Weighted clusters for a compass-type model on the bond-decorated lonsdaleite lattice, K = (1, 1)

Spins 1/2 with Pauli matrices σ = (X, Y, Z) sit on the infinite lonsdaleite lattice with an extra site on every bond. Its 3D cell has twelve sites (A1 to A4, B1 to B6, C1, C2), and B5(0,1,0) is B5 shifted by (0,1,0) cells. Each cell's 16 bonds form two symmetry classes:
class 1, K₁ = 1: x-bonds A1–B1, A1–B2, A1–B5(0,1,0), A4–B3(0,−1,0), A4–B4, A4–B6(1,0,0); y-bonds A2–B1, A2–B2(1,0,0), A2–B5, A3–B3, A3–B4, A3–B6 (making sheets)
class 2, K₂ = 1: x-bonds A2–C2, A3–C1; y-bonds A1–C1, A4–C2(0,0,1) (making three-site paths)
H = Σ K σᵞᵢσᵞⱼ counts each bond once. Here γ is the bond's own axis. Bound the ground-state energy per site, e.

Bounds are rounded outwards (lower ones down, upper ones up). Gaps and percentages come from the printed numbers.

Let k₁, k₂ be the means of ⟨σᵞσᵞ⟩ over each class. Then e = k₁ + (1/3)k₂. A symmetry that permutes the bonds' axes permutes X, Y and Z with them, by a rotation that includes time reversal if the permutation is odd. A site's half of its bonds splits by axis into anticommuting sums, with norms (1.5, 0.5) at A1, (0.5, 0.5) at B1 and (0.5, 0.5) at C1. Their squares add, so e ≥ −(1/3)√(1.5² + 0.5²) − (1/2)√(0.5² + 0.5²) − (1/6)√(0.5² + 0.5²) ≥ −0.9985.

Any state bounds e from above. These repeat a unit along the given cell vectors, perhaps with commuting or disjoint gates on top, so that interval arithmetic can evaluate them on the infinite lattice.
optimized unit | repeated by | e ≤
twelve unentangled spins | (1,0,0) (0,1,0) (0,0,1) | −0.7453
twelve spins with 16 commuting gates exp(−iθSᶻSᶻ), one a bond, in local axes | (1,0,0) (0,1,0) (0,0,1) | −0.8164
one 12-site cluster | (1,0,0) (0,1,0) (0,0,1) | −0.8070
one 12-site cluster joined by three 4-site gates | (1,0,0) (0,1,0) (0,0,1) | −0.8238

For Anderson's cluster bound, spread one cell's total couplings, 12 for k₁ and 4 for k₂, over the matching terms in a cluster, to make an operator W. Averaged over its symmetry copies, ⟨W⟩ = 12e in the ground state, so e ≥ λ/12 for its lowest eigenvalue λ. The weights can be tuned, and other terms added with weights that cancel over equivalent places, since neither changes that average. These are six of 47 clusters tried with tuned weights, each the best trade-off of bound and simplicity in its size range, except IV, picked as a weaker contrast:
I, B1 with its two neighbours and two further sites: B1, A1, A2, C1, C2
II, A1 with its four neighbours and two further sites: A1, B1, C1, B2, B5(0,1,0), A2(−1,0,0), A2(0,1,0)
III, A1 with its four neighbours and four further sites: A1, B1, C1, B2, B5(0,1,0), A2, A2(−1,0,0), A2(0,1,0), C2
IV, C1 with its two neighbours and six further sites: C1, A1, A3, B1, B2, B3, B4, B6, B5(0,1,0)
V, a class-1 bond with its four neighbours and five further sites: A1, B1, C1, A2, C2, A3, B4, B2, B5(0,1,0), A2(−1,0,0), A2(0,1,0)
VI, a class-1 bond with its four neighbours and seven further sites: A1, B1, C1, A2, C2, B2, B5(0,1,0), B5, B2(1,0,0), A2(−1,0,0), A2(0,1,0), C2(−1,0,0), C2(0,1,0)

The table has certified lower bounds on e, with the number of free weights in brackets. The gap is from a row's best bound to the best trial state's energy, relative to that energy's magnitude, 0.8238.
cluster | sites | bonds by class | equal weights | tuned weights | added pair terms | added four-site terms | gap | seconds
I | 5 | 2+2 | −0.8932 | none free | none free | none free | 8.4% | <0.1
II | 7 | 5+1 | −0.8914 | −0.8703 (2) | −0.8688 (16) | −0.8688 (130) | 5.5% | 0.7
III | 9 | 6+2 | −0.8919 | −0.8604 (4) | −0.8602 (41) | not run | 4.4% | 1
IV | 9 | 6+2 | −1.0528 | none free | none free | none free | 28% | 0.2
V | 11 | 7+3 | −0.8988 | −0.8579 (6) | −0.8579 (62) | not run | 4.1% | 5
VI | 13 | 8+4 | −0.9376 | −0.8572 (6) | not run | not run | 4.1% | 18
On VI, tuned weights close 71% of the gap from −0.9376. The 7 sites of II beat the 9 of IV by 0.184.

Number the sites of V from 1 to 11. Each row's terms share its weight evenly.
for | terms | equal weight | mean in a ground state of that W | tuned weight
k₁ | 1–2 | 12/7 | −0.777 | 2.7
k₁ | 1–8, 1–9 | 24/7 | −0.639 | 4.7
k₁ | 2–4 | 12/7 | −0.536 | 1.8
k₁ | 6–7 | 12/7 | −0.823 | 0.2
k₁ | 8–10, 9–11 | 24/7 | −0.753 | 2.6
k₂ | 1–3 | 4/3 | −0.386 | 3.3
k₂ | 3–6 | 4/3 | −0.551 | 0.4
k₂ | 4–5 | 4/3 | −0.827 | 0.3
Equal weights let k₁ be −0.823 on 6–7 but −0.536 on the equivalent 2–4. Tuning gives these two terms the weights 0.20 and 1.8, and both means become −0.672 in a mixture of the tuned W's lowest states. With these rounded weights, interval Cholesky factorization proves W ≥ −10.2955, so e ≥ −0.8580. The table's −0.8579 comes from a separate certificate, with the weights tuned to seven decimals.

The best lower bound is the table's entry for VI with tuned weights, whose certificate isn't printed. So −0.8572 ≤ e ≤ −0.8238, which is 0.0785 to 0.1119 below the unentangled state's −0.7453. Diagonalizing 12 sites with periods (1,0,0) (0,1,0) (0,0,1) gives an uncertified −0.8384.
uncertified mean | optimum of cluster VI | best trial state | difference × coefficient in e
k₁ | −0.6677 | −0.6670 | 0.0007
k₂ | −0.5681 | −0.4706 | 0.0325
The last column adds up to 0.0332, which differs from cluster VI's gap of 0.0334 owing to rounding.

Retuning cluster V, without added terms, at other values of K₂ gives these bounds, beside its uncertified means:
K₂ | e ≥ | k₁ | k₂
0.25 | −0.7368 | −0.70 | −0.39
0.5 | −0.7725 | −0.70 | −0.46
0.75 | −0.8131 | −0.68 | −0.51
1.25 | −0.9058 | −0.66 | −0.59
1.5 | −0.9558 | −0.65 | −0.61
2 | −1.0595 | −0.64 | −0.63
Used as a trial state at another K₂, the original ground state has energy e + ((1/3)k₂)(K₂ − 1), which can't be below that row's bound. Since e ≤ −0.8238, K₂ = 2 gives k₂ ≥ (−1.0595 + 0.8238)/(1/3) ≥ −0.708 and K₂ = 0.25 gives k₂ ≤ (−0.7368 + 0.8238)/(−0.25) ≤ −0.348.